Sums of squares for the gap of a qutrit chain with a matrix-product ground state

On an infinite chain with the states |0⟩, |1⟩, |2⟩, Ω has amplitudes ⋯A(s₁)A(s₂)⋯, where
A(0) = [[0,1], [−1,0]]
A(1) = [[1,0], [−1,0]]
A(2) = [[1,0], [1,0]]
In H = Σhᵢ, each h projects 2 adjacent sites on the kernel of their density matrix in Ω. Bound the bulk gap Δ.

All bounds are rounded outwards (lower ones down, upper ones up). The percentage width comes from the printed bounds, as does the percentage after “at least”, which is rounded down.

The entries of A(s₁)A(s₂) give the 2-site states that occur in Ω:
(1,1): −|00⟩ − |01⟩ + |02⟩ + |11⟩ + |12⟩ + |21⟩ + |22⟩
(1,2): |10⟩ + |20⟩
(2,1): −|01⟩ − |02⟩ − |11⟩ − |12⟩ + |21⟩ + |22⟩
(2,2): −|00⟩ − |10⟩ + |20⟩
They span 4 of 9 dimensions. Products of length 2 span all 2×2 matrices and 3 sites have exactly 4 zero-energy states. So on any longer stretch those differ only by their end indices, and Ω is the infinite chain's only one. The range of h is the orthogonal complement, spanned by these orthogonal vectors (squared norms in brackets):
φ₁ = |01⟩ + |21⟩ (2)
φ₂ = |02⟩ − |11⟩ (2)
φ₃ = |01⟩ − |21⟩ + 2|22⟩ (6)
φ₄ = |02⟩ + |11⟩ − 2|12⟩ (6)
φ₅ = 6|00⟩ − |01⟩ + |02⟩ − 3|10⟩ + |11⟩ + |12⟩ + 3|20⟩ + |21⟩ + |22⟩ (60)

The transfer map E(X) = ΣA(s)XA(s)ᵀ is [[2,1], [3,0]] on X₁₁,X₂₂ and [[0,−1], [−1,0]] on X₁₂,X₂₁. From (x + 1)²(x − 1)(x − 3) = 0 its top eigenvalue is λ = 3, with left eigenvector L = diag(3, 1) and right R = diag(1, 1). The next in modulus is 1, so the correlation length is 0.910.

Upper bound. Superpose, with phases zˣ = e^(ikx), the states in which site x has B in place of A, where B(0) = 4e₁₁, B(1) = 3e₁₁, B(2) = 0 in matrix units eᵢⱼ. A term of H feels only the copies with B under it, and each φ contributes:
φ | N = ⟨φ|BA + zAB⟩ | tr(N†LNR)/‖φ‖²
φ₁ | (4+3z)e₁₁ | 75/2 + 36 cos k
φ₂ | (1−3z)e₁₁ + 3ze₂₁ | 39/2 − 9 cos k
φ₃ | (4−3z)e₁₁ − 6ze₂₁ | 37/2 − 12 cos k
φ₄ | (1+3z)e₁₁ − 3ze₂₁ | 13/2 + 3 cos k
φ₅ | (6+6z)e₁₁ + 15e₁₂ + 3ze₂₁ | 15 + (18/5) cos k
The sum 97 + (108/5) cos k, over λ²tr(LR) = 36, is the energy per site: 377/180 at k = π. Less their component 3/4 along Ω, copies 0,1,2,3 sites apart overlap by 91/16, 3/16, 103/144, 1/48, and the Fourier sum of all overlaps is the squared norm per site, 55/8. So Δ ≤ 0.305. The single mode Σₓe^(ikx)(Oₓ − ⟨O⟩)Ω with O = |0⟩⟨1| and k = π gives 572/885. Optimizing B on 1, 2, 3, 4, 5 sites (8, 24, 72, 216, 648 parameters, 2 s) gives Δ ≤ 0.3045, 0.3025, 0.3021, 0.3020, 0.3020 at k = 0.

A short certificate, checked exactly, is M = 0.5{h₁,h₂} + 0.5{h₂,h₃} + {h₁,h₃} + 0.21h₁ + 0.45h₂ + 0.21h₃ ≥ 0, with h² = h. The anticommutators have total weight 1 at each distance up to 2, as in H², and farther terms commute and have products ≥ 0. So the translates of M add up to at most H² − 0.13H, and Δ ≥ 0.13.

Lower bounds. Let εₘ be the least nonzero level of m consecutive terms with open ends. Terms more than 1 apart commute, so their products are ≥ 0, and ‖h‖ ≤ 1. Squaring the block and adding its translates, as Knabe did, then gives Δ ≥ (mεₘ − 1)/(m − 1). Gosset and Mozgunov's weights j(m + 1 − j) on the terms give (25/21)(ε₄ − 1/5) at m = 4. More flexibly, a semidefinite program makes Σᵢⱼhᵢhⱼ/(m − |i − j|) − γΣhᵢ/m + Y⊗1 − 1⊗Y ≥ 0 on the block, where Y acts on the excited states of m − 1 terms, within each class of strings that they connect. Over all translates Y cancels and only distant products are missing, so H² ≥ γH and Δ ≥ γ.
m | largest matrix | εₘ ≥ | Knabe | Gosset–Mozgunov | unknowns in Y | γ | seconds
2 | 27 | 0.3760 | none | none | 15 | 0.0793 | 0.01
3 | 81 | 0.3673 | 0.0509 | 0.0934 | 276 | 0.280 | 0.1
4 | 243 | 0.3339 | 0.111 | 0.159 | 3003 | 0.2991 | 8

What mattered at m = 3. Each version of that inequality is limited by a worst block state (uncertified), whose products at distance 0, 1, … add up to about the best γ, in units of its energy. With Y = 0 it has 24, 52, 24% of its energy on successive terms, whereas Y forces equal shares.
version | products by distance | γ
Y = 0 | 1.0000, −0.9522, 0.0242 | 0.0719
no products beyond distance 1 | 1.0000, −0.9092 | 0.0907
full | 1.000, −0.740, 0.020 | 0.280

So 0.2991 ≤ Δ ≤ 0.3020, a width of 0.96% of the upper bound. The level ε₄ exceeds Δ by at least 10%. A ring of 9 sites has gap 0.302 (uncertified).